Weighted clusters for the spin-1/2 Heisenberg model on a modulated square lattice, J = (1, 0.5, 0.2)

Spins 1/2 sit on an infinite square lattice with a periodic pattern of couplings. Its 2D cell has six sites (A1, A2, B, C1, C2, D), and B(−1,0) is B shifted by (−1,0) cells. Each cell's twelve bonds form three symmetry classes:
class 1, J₁ = 1: A1–B, A1–B(−1,0), A2–B, A2–B(1,0) (making one-dimensional strands)
class 2, J₂ = 0.5: A1–C1, A1–C1(−1,0), A2–C2, A2–C2(1,0) (making chains)
class 3, J₃ = 0.2: C1–D(0,−1), C1–D(−1,−1), C2–D, C2–D(−1,0) (making one-dimensional strands)
H = Σ J Sᵢ·Sⱼ counts each bond once, with ħ = 1. Bound the ground-state energy per site, e.

Bounds are rounded outwards (lower ones down, upper ones up). Unless stated otherwise, gaps and percentages come from the printed numbers.

Let c₁, c₂, c₃ be the means of ⟨S·S⟩ over each class. Then e = (2/3)c₁ + (1/3)c₂ + (2/15)c₃. Adding angular momenta shows 4c₁ ≥ −3/2 on a four-arm star (B, A1, A2, A1(1,0), A2(−1,0)), 2c₁ + 2c₂ ≥ −3/2 on a four-arm star (A1, B, C1, B(−1,0), C1(−1,0)) and 4c₃ ≥ −3/2 on a four-arm star (D, C2, C1(0,1), C2(1,0), C1(1,1)). Multiplying by 1/12, 1/6 and 1/30 and summing gives e ≥ −0.4250.

Any state bounds e from above. These repeat a unit along the given cell vectors, perhaps with commuting or disjoint gates on top, so that interval arithmetic can evaluate them on the infinite lattice.
optimized unit | repeated by | e ≤
six unentangled spins | (1,0) (0,1) | −0.2833
six spins with 12 commuting gates exp(−iθSᶻSᶻ), one a bond, in local axes | (1,0) (0,1) | −0.3647
one 16-site and one 8-site cluster | (2,1) (2,−1) | −0.3555
one 16-site and one 8-site cluster joined by six 4-site gates | (4,0) (1,1) | −0.3731

For Anderson's cluster bound, spread one cell's total couplings, 4 for c₁, 2 for c₂ and 0.8 for c₃, over the matching terms in a cluster, to make an operator W. Averaged over its symmetry copies, ⟨W⟩ = 6e in the ground state, so e ≥ λ/6 for its lowest eigenvalue λ. The weights can be tuned, and other terms added with weights that cancel over equivalent places, since neither changes that average. These are six of 48 clusters tried with tuned weights, each the best trade-off of bound and simplicity in its size range, except V, picked as a weaker contrast:
I, A1 with its four neighbours and one further site: A1, C1, C1(−1,0), D(−1,−1), B, B(−1,0)
II, A1 with its four neighbours and three further sites: A1, C1, C1(−1,0), D(−1,−1), B, B(−1,0), C2(0,−1), C2(−1,−1)
III, A1 with its four neighbours and six further sites: A1, B, B(−1,0), A2(−1,0), C1, C1(−1,0), D(−1,−1), A1(1,0), A1(−1,0), A2, A2(−2,0)
IV, A1 with its four neighbours and eight further sites: A1, B, B(−1,0), A2(−1,0), C1, C1(−1,0), D(−1,−1), A1(1,0), A1(−1,0), A2, A2(−2,0), D(0,−1), D(−2,−1)
V, D with its four neighbours and eight further sites: D, C2, C1(0,1), C2(1,0), C1(1,1), A2, A1(1,1), D(1,0), D(−1,0), B, B(1,0), B(0,1), B(1,1)
VI, a class-1 square with its eight neighbours and four further sites: A1, B, A2(−1,0), B(−1,0), A2, A1(1,0), A1(−1,0), A2(−2,0), B(1,0), B(−2,0), C1, C2, C1(−1,0), C2(−1,0), D(−1,0), D(−1,−1)

The table has certified lower bounds on e, with the number of free weights in brackets. The gap is from a row's best bound to the best trial state's energy, relative to that energy's magnitude, 0.3731.
cluster | sites | bonds by class | equal weights | tuned weights | added pair terms | added four-site terms | gap | seconds
I | 6 | 2+2+2 | −0.4516 | none free | none free | none free | 21% | <0.1
II | 8 | 2+2+4 | −0.4398 | −0.4395 (1) | −0.4395 (2) | −0.4395 (5) | 18% | 0.1
III | 11 | 8+4+2 | −0.4234 | −0.4146 (4) | −0.4100 (10) | −0.4097 (75) | 9.8% | 1
IV | 13 | 8+4+4 | −0.4134 | −0.4016 (5) | −0.3955 (16) | not run | 6.0% | 1
V | 13 | 4+4+8 | −0.4397 | −0.4381 (1) | −0.4371 (2) | not run | 17% | 0.5
VI | 16 | 12+8+4 | −0.4313 | −0.4102 (3) | −0.4083 (8) | not run | 9.4% | 20
On IV, tuned weights close 29% of the gap from −0.4134 and added pair terms 15%. The 11 sites of III beat the 13 of V by 0.0274.

Number the sites of IV from 1 to 13. Each row's terms share its weight evenly.
for | terms | equal weight | mean in a ground state of that W | tuned weight
c₁ | 1–2, 1–3 | 1 | −0.305 | 1.9
c₁ | 2–4, 3–4 | 1 | −0.368 | 0.7
c₁ | 2–8, 3–9 | 1 | −0.339 | 0.7
c₁ | 2–10, 3–11 | 1 | −0.417 | 0.7
c₂ | 1–5, 1–6 | 1 | −0.346 | 1.6
c₂ | 5–8, 6–9 | 1 | −0.485 | 0.4
c₃ | 5–7, 6–7 | 0.4 | −0.280 | 0.4
c₃ | 5–12, 6–13 | 0.4 | −0.269 | 0.4
Equal weights let c₁ be −0.417 on 2–10 but −0.305 on the equivalent 1–2. Tuning gives these two terms the weights 0.35 and 0.95, and both means become −0.357 in a mixture of the tuned W's lowest states. For total Sᶻ = 1/2, 3/2, 5/2, 7/2, 9/2, W's lowest levels are −2.4094, −2.4094, −2.4094, −1.9675, −1.3844, and no other sector goes below the least of them. With these rounded weights, interval Cholesky factorization proves W ≥ −2.4094, so e ≥ −0.4016.

That optimum still tells apart operators that the lattice makes equivalent. Added terms equalize the sets (a), (b) and (c) in turn, each the best of up to four tried, using three of the eleven further free weights.
set | added terms | mean just before its turn | weight
(a) | S·S on 1–10, 1–11 | 0.192 | −0.36
(a) | S·S on 4–8, 4–9 | 0.234 | 0.36
(b) | S·S on 1–12, 1–13 | 0.184 | −0.3
(b) | S·S on 7–8, 7–9 | 0.231 | 0.3
(c) | S·S on 4–7 | 0.208 | −0.29
(c) | S·S on 10–12, 11–13 | 0.233 | 0.29
The eight earlier weights are now 1.9, 0.77, 0.71, 0.62, 1.57, 0.43, 0.44, 0.36. With this rounding, W ≥ −2.3819, so e ≥ −0.3970, a gain of 0.0046. With unrounded weights, the three steps bring 51%, 30% and 19% of the gain. The table's −0.3955 comes from a separate certificate, with all 16 free weights tuned to seven decimals.

The best lower bound is the table's entry for IV with added pair terms, whose certificate isn't printed. So −0.3955 ≤ e ≤ −0.3731, which is 0.0898 to 0.1122 below the unentangled state's −0.2833. Quantum Monte Carlo on 1056 sites at temperature 1/40 gives an uncertified −0.3829 ± 0.0001, 56% of the way from the lower bound to the upper.
uncertified mean | optimum of cluster IV | best trial state | difference × coefficient in e
c₁ | −0.3534 | −0.3460 | 0.0049
c₂ | −0.3444 | −0.3083 | 0.0120
c₃ | −0.3380 | −0.2974 | 0.0054
The last column adds up to 0.0223, which differs from cluster IV's gap of 0.0224 owing to rounding.

Retuning cluster IV, without added terms, at other values of J₂ gives these bounds, beside its uncertified means:
J₂ | e ≥ | c₁ | c₂ | c₃
−0.1 | −0.3173 | −0.37 | 0.17 | −0.46
0.1 | −0.3186 | −0.37 | −0.22 | −0.44
0.3 | −0.3563 | −0.36 | −0.32 | −0.38
0.7 | −0.4499 | −0.35 | −0.37 | −0.32
0.9 | −0.5002 | −0.35 | −0.38 | −0.30
1.3 | −0.6048 | −0.33 | −0.40 | −0.27
Used as a trial state at another J₂, the original ground state has energy e + ((2/3)c₂)(J₂ − 0.5), which can't be below that row's bound. Since e ≤ −0.3731, J₂ = 1.3 gives c₂ ≥ (−0.6048 + 0.3731)/(8/15) ≥ −0.435 and J₂ = 0.1 gives c₂ ≤ (−0.3186 + 0.3731)/(−4/15) ≤ −0.204.